Pairing of 18 active spin-½ atoms in shells of an isotropic three-dimensional trap: quasi-spin bounds

The model keeps six levels at ε = 0, 1, 2, 3, 4, 5 (in model units), with room for Ω = 1, 3, 6, 10, 15, 21 time-reversed pairs. All 18 spin-½ atoms are paired (seniority 0). With p_j pairs in level j, and S₊ = Σ S_j₊ creating a pair in any state,
H = 2 p₂ + 4 p₃ + 6 p₄ + 8 p₅ + 10 p₆ − G S₊S₋, G = 0.15.
Bound the lowest energy E in this sector.

Bounds are rounded outwards (lower ones down, upper ones up), and the terms that go into them to the safe side. Gaps come from the printed numbers, unless stated otherwise.

The levels are quasi-spins 1/2, 3/2, 3, 5, 15/2, 21/2, with S_j₊S_j₋ = p_j(Ω_j − p_j + 1). The Fermi sea p = (1, 3, 5, 0, 0, 0) gives E ≤ 26 − 0.15·(1·1 + 3·1 + 5·2) = 23.9. The total quasi-spin is ≤ 28, so its Casimir gives S₊S₋ ≤ 9·48 = 432 and E ≥ 26 − 0.15·432 = −38.8. The state φ that attains 432 fills each level to 9/56, and has energy (9/56)·420 − 64.8 ≤ 2.70.

Cooper pairs as bosons. Since p_j ≥ S_j₊S_j₋/Ω_j, Cauchy–Schwarz shows that each pair has at least the energy z, for any z < 0 with G Σ Ω_j/(2ε_j − z) ≤ 1. At z = −2.081 that sum is 0.15·(1/2.081 + 3/4.081 + 6/6.081 + 10/8.081 + 15/10.081 + 21/12.081) < 1, so E ≥ 9·(−2.081) ≥ −18.73.

Cauchy–Schwarz. With weights w = 0.05, 0.08, 0.15, 0.2, 0.24, 0.28 of sum 1, S₊S₋ ≤ Σ S_j₊S_j₋/w_j, so H ≥ Σ f_j(p_j) with convex f_j:
f₁ = −(0.15/0.05) p(2 − p), increments −3.00
f₂ = 2 p − (0.15/0.08) p(4 − p), increments −3.63, 0.13, 3.88
f₃ = 4 p − (0.15/0.15) p(7 − p), increments −2.00, 0, 2.00, 4.00, 6.00, 8.00
f₄ = 6 p − (0.15/0.2) p(11 − p), increments −1.50, 0, 1.50, 3.00, …, 12.00
f₅ = 8 p − (0.15/0.24) p(16 − p), increments −1.38, −0.13, 1.13, 2.38, …, 16.13
f₆ = 10 p − (0.15/0.28) p(22 − p), increments −1.25, −0.18, 0.89, 1.96, …, 20.18
The 9 smallest increments end at 0 (next: 0) and give p = (1, 1, 2, 1, 2, 2), so E ≥ −3 − 3.625 − 2 − 1.5 − 1.5 − 1.429 ≥ −13.06.

Two-level pieces. Write H as a sum of five pieces, each with one step of the spectrum and a share of G, so that E is at least the sum of their minima. With q pairs above level k, a piece is tridiagonal in q, for two quasi-spins that Perron–Frobenius makes maximal.
k | piece | quasi-spins | q | lowest ≥
1 | 2 q − 0.0015 S₊S₋ | 1/2, 55/2 | 8 to 9 | 15.422
2 | 2 q − 0.0345 S₊S₋ | 2, 26 | 5 to 9 | −0.018
3 | 2 q − 0.042 S₊S₋ | 5, 23 | 0 to 9 | −6.056
4 | 2 q − 0.0435 S₊S₋ | 10, 18 | 0 to 9 | −10.380
5 | 2 q − 0.0285 S₊S₋ | 35/2, 21/2 | 0 to 9 | −8.802
Piece 1 has diagonal (15.4225, 17.3655) and off-diagonal −0.0015·(√423). Shifted by −15.422, its pivots are 0.000500, 0.040 > 0.
Piece 2 has diagonal (1.582, 2.064, 2.684, 3.442, 4.338) and off-diagonal −0.0345·(√1128, √1932, √2160, √1584). Shifted by 0.018, its pivots are 1.60, 1.24, 0.852, 0.442, 0.088 > 0.
Summing all five, E ≥ −9.84.

Barta. No off-diagonal element of H is positive, so E is at least the least local energy Hψ/ψ of any ψ > 0. With the amplitude Π x_j^p_j on each placement of the 9 pairs, Hψ/ψ = Σ 2ε_j p_j − G[9 + (Σ p_j/x_j)(Σ (Ω_j − p_j) x_j)]. For x = 1, 0.7724, 0.5596, 0.4007, 0.3188, 0.2652, the five lowest of the 994 fillings p and the highest are
(1, 3, 5, 0, 0, 0): 26 − 0.15·(9 + 13.819·14.9178) ≥ −6.28
(1, 3, 0, 5, 0, 0): 36 − 0.15·(9 + 17.36217·15.7123) ≥ −6.27
(0, 0, 0, 0, 0, 9): 90 − 0.15·(9 + 33.937·18.6462) ≥ −6.27
(1, 0, 0, 8, 0, 0): 48 − 0.15·(9 + 20.9651·16.8274) ≥ −6.27
(0, 0, 0, 0, 9, 0): 72 − 0.15·(9 + 28.231·18.1638) ≥ −6.27
(0, 0, 6, 0, 0, 3): 54 − 0.15·(9 + 22.0342·16.8798) ≥ −3.14
So E ≥ −6.28.

The projected BCS state (S₁₊ + 0.71 S₂₊ + 0.51 S₃₊ + 0.38 S₄₊ + 0.3 S₅₊ + 0.24 S₆₊)⁹|0⟩/9! has a squared norm of about 104, the t⁹ coefficient of (1 + t) (1 + 0.5041 t)³ (1 + 0.2601 t)⁶ (1 + 0.1444 t)¹⁰ (1 + 0.09 t)¹⁵ (1 + 0.0576 t)²¹. It has ⟨p⟩ ≈ 0.621, 1.34, 1.73, 1.82, 1.81, 1.68 and, from unrounded values, Σ 2ε_j⟨p_j⟩ ≤ 51.81069 and ⟨S₊S₋⟩ ≥ 376.45442, so E ≤ 51.81069 − 0.15·376.45442 ≤ −4.6574. Barta's least and greatest local energies Hψ/ψ for a converged ψ > 0 (994 components, 50 ms) give −4.6641 ≤ E ≤ −4.6640, with ⟨p⟩ ≈ 0.620, 1.34, 1.73, 1.82, 1.78, 1.71. That upper bound is a gain of 28.564 on the sea, of which this projected state misses 0.023%.

The column G = 0.15 gives the gap from each lower bound above to −4.6640, as a share of that gain. The other two use their own gains, and retuned, unrounded bounds.
method | G = 0.0375 | G = 0.15 | G = 0.6 | time
Casimir | 3254% | 120% | 19% | <1 ms
bosons | 90% | 49% | 11% | 0.2 s
Cauchy–Schwarz | 351% | 29% | 11% | 0.1 s
two-level pieces | 439% | 18% | 0.67% | 0.1 s
Barta | 249% | 5.7% | 0.14% | 90 ms